An electron and a repulsive charge in a disc with a magnetic field and a flux line: hypervirial bounds

In effective atomic units, H = ½(−i∇ + A)² + 1/r acts in the 2D continuum region r < 1, with ψ = 0 at r = 1. The vector potential A_φ = r + 0.25/r describes a uniform field B = 2 and a line of 0.25 flux quanta at the centre. States go as e^(imφ). The wave function is regular at r = 0. Use moments of the density to locate E, the lowest level with m = 0, and its force on the wall at r = R = 1, meaning −∂E/∂R at fixed potential. Levels are counted within that sector.

Bounds, including intermediate ones, are rounded outwards (lower ones down, upper ones up), and the e at which the search starts is rounded down. Gaps come from the printed numbers.

Here ½(m/r + A_φ)² = 0.03125/r² + 0.25 + ½r², so the kinetic energy has angular momentum 1/4. With r = x and e = 2E, u = √r × (radial function) obeys −u″ + Qu = eu, where Q = −(3/16)/x² + 2/x + 1/2 + x². Let ∫u² dx = 1 and w = u′(1)². For g(0) = 0, the commutator with g∂ + ∂g gives ⟨Dg⟩ = g(1)w, where Dg = ½g‴ + 2(e − Q)g′ − Q′g. So
  g = x: w = 2e − 2⟨1/x⟩ − 1 − 4⟨x²⟩
  g = x²: w = 4e⟨x⟩ + (3/8)⟨1/x⟩ − 6 − 2⟨x⟩ − 6⟨x³⟩
  g = x³: w = 6e⟨x²⟩ + 15/4 − 10⟨x⟩ − 3⟨x²⟩ − 8⟨x⁴⟩
  g = x⁴: w = 8e⟨x³⟩ + (105/8)⟨x⟩ − 14⟨x²⟩ − 4⟨x³⟩ − 10⟨x⁵⟩
  g = x⁵: w = 10e⟨x⁴⟩ + (63/2)⟨x²⟩ − 18⟨x³⟩ − 5⟨x⁴⟩ − 12⟨x⁶⟩
  g = x⁶: w = 12e⟨x⁵⟩ + (495/8)⟨x³⟩ − 22⟨x⁴⟩ − 6⟨x⁵⟩ − 14⟨x⁷⟩
  g = x⁷: w = 14e⟨x⁶⟩ + (429/4)⟨x⁴⟩ − 26⟨x⁵⟩ − 7⟨x⁶⟩ − 16⟨x⁸⟩
  g = x⁸: w = 16e⟨x⁷⟩ + (1365/8)⟨x⁵⟩ − 30⟨x⁶⟩ − 8⟨x⁷⟩ − 18⟨x⁹⟩
If Dg > 0 inside and g(1) ≤ 0, the two sides have opposite signs, so no level has that e. Dg is linear in e, so checking two energies excludes all between. The windows below are placed knowing the levels, from local-energy bounds.

Since 1/r + 0.25 + ½r² ≥ 1.75, and the lowest level without it is at least 3.866, E ≥ 5.616. The search therefore starts at e = 11.

g = −3x − 15x² − x³ + 11x⁴ + 148x⁵ − 275x⁶ + 172x⁷ − 37x⁸ has g(1) = 0 and
  x·Dg = e(−6x − 60x² − 6x³ + 88x⁴ + 1480x⁵ − 3300x⁶ + 2408x⁷ − 592x⁸) + 3/8 + (357/4)x + (1475/8)x² + 4523x³ − (157069/8)x⁴ + 23765x⁵ − (73961/8)x⁶ − 1870x⁷ + 4146x⁸ − 2752x⁹ + 666x¹⁰.
At e = 11 that is 3/8 + (93/4)x − (3805/8)x² + 4457x³ − (149325/8)x⁴ + 40045x⁵ − (364361/8)x⁶ + 24618x⁷ − 2366x⁸ − 2752x⁹ + 666x¹⁰, which stays above 0.37 on 0 < x < 1, coming closest near x = 0.
At e = 11.5 that is 3/8 + (81/4)x − (4045/8)x² + 4454x³ − (148973/8)x⁴ + 40785x⁵ − (377561/8)x⁶ + 25822x⁷ − 2662x⁸ − 2752x⁹ + 666x¹⁰, which stays above 0.14 on 0 < x < 1, coming closest near x = 0.42.
This excludes 11 ≤ e ≤ 11.5.

g = −x − 3x² + 4x³ + 73x⁴ − 195x⁵ + 175x⁶ − 53x⁷ has g(1) = 0 and
  x·Dg = e(−2x − 12x² + 24x³ + 584x⁴ − 1950x⁵ + 2100x⁶ − 742x⁷) + 7/8 + 34x + (7393/8)x² − (14345/2)x³ + (112513/8)x⁴ − (34365/4)x⁵ − 402x⁶ + 2711x⁷ − 2450x⁸ + 848x⁹.
At e = 21 that is 7/8 − 8x + (5377/8)x² − (13337/2)x³ + (210625/8)x⁴ − (198165/4)x⁵ + 43698x⁶ − 12871x⁷ − 2450x⁸ + 848x⁹, which stays above 0.68 on 0 < x < 1, coming closest near x = 0.30.
At e = 27 that is 7/8 − 20x + (4801/8)x² − (13049/2)x³ + (238657/8)x⁴ − (244965/4)x⁵ + 56298x⁶ − 17323x⁷ − 2450x⁸ + 848x⁹, which stays above 0.18 on 0 < x < 1, coming closest near x = 0.19.
This excludes 21 ≤ e ≤ 27.

Local-energy bounds show that the lowest level is the only one between e = 11.5 and 21, with the next Δ ≈ 28.8 higher. For each degree of g, linear programs extend chains of excluded windows inwards from those two values until the steps become small, each aimed part of the way to the known level and checked exactly. On what is left, any g with g(1) = 1 puts w between the extremes of Dg.
degree | new windows | e ≥ | e ≤ | gap/Δ | w ≥ | w ≤ | seconds
4 | 0 | 11.5 | 21.0 | 0.33 | 7 | 35 | 0.05
6 | 0 | 11.5 | 21.0 | 0.33 | 13 | 35 | 0.08
8 | 11 | 12.2 | 14.1 | 0.066 | 15.6 | 21.2 | 0.3
10 | 24 | 12.4 | 13.8 | 0.049 | 16.4 | 20.5 | 0.6
12 | 24 | 12.5 | 13.8 | 0.045 | 16.6 | 20.5 | 0.8
14 | 30 | 12.5 | 13.8 | 0.045 | 16.7 | 20.5 | 1
16 | 0 | 12.5 | 13.8 | 0.045 | 16.7 | 20.5 | 0.2
The best of these give 6.25 ≤ E ≤ 6.90, and the force w/(2R³) = w/2 lies between 8.3 and 10.3.

The eigenfunction has e ≈ 13.76, ⟨1/x⟩ ≈ 2.477, ⟨x⟩ ≈ 0.5007 and ⟨x²⟩ ≈ 0.2842 (uncertified), so the first relation reads w ≈ 27.52 − 4.95 − 1.00 − 1.14 ≈ 20.4.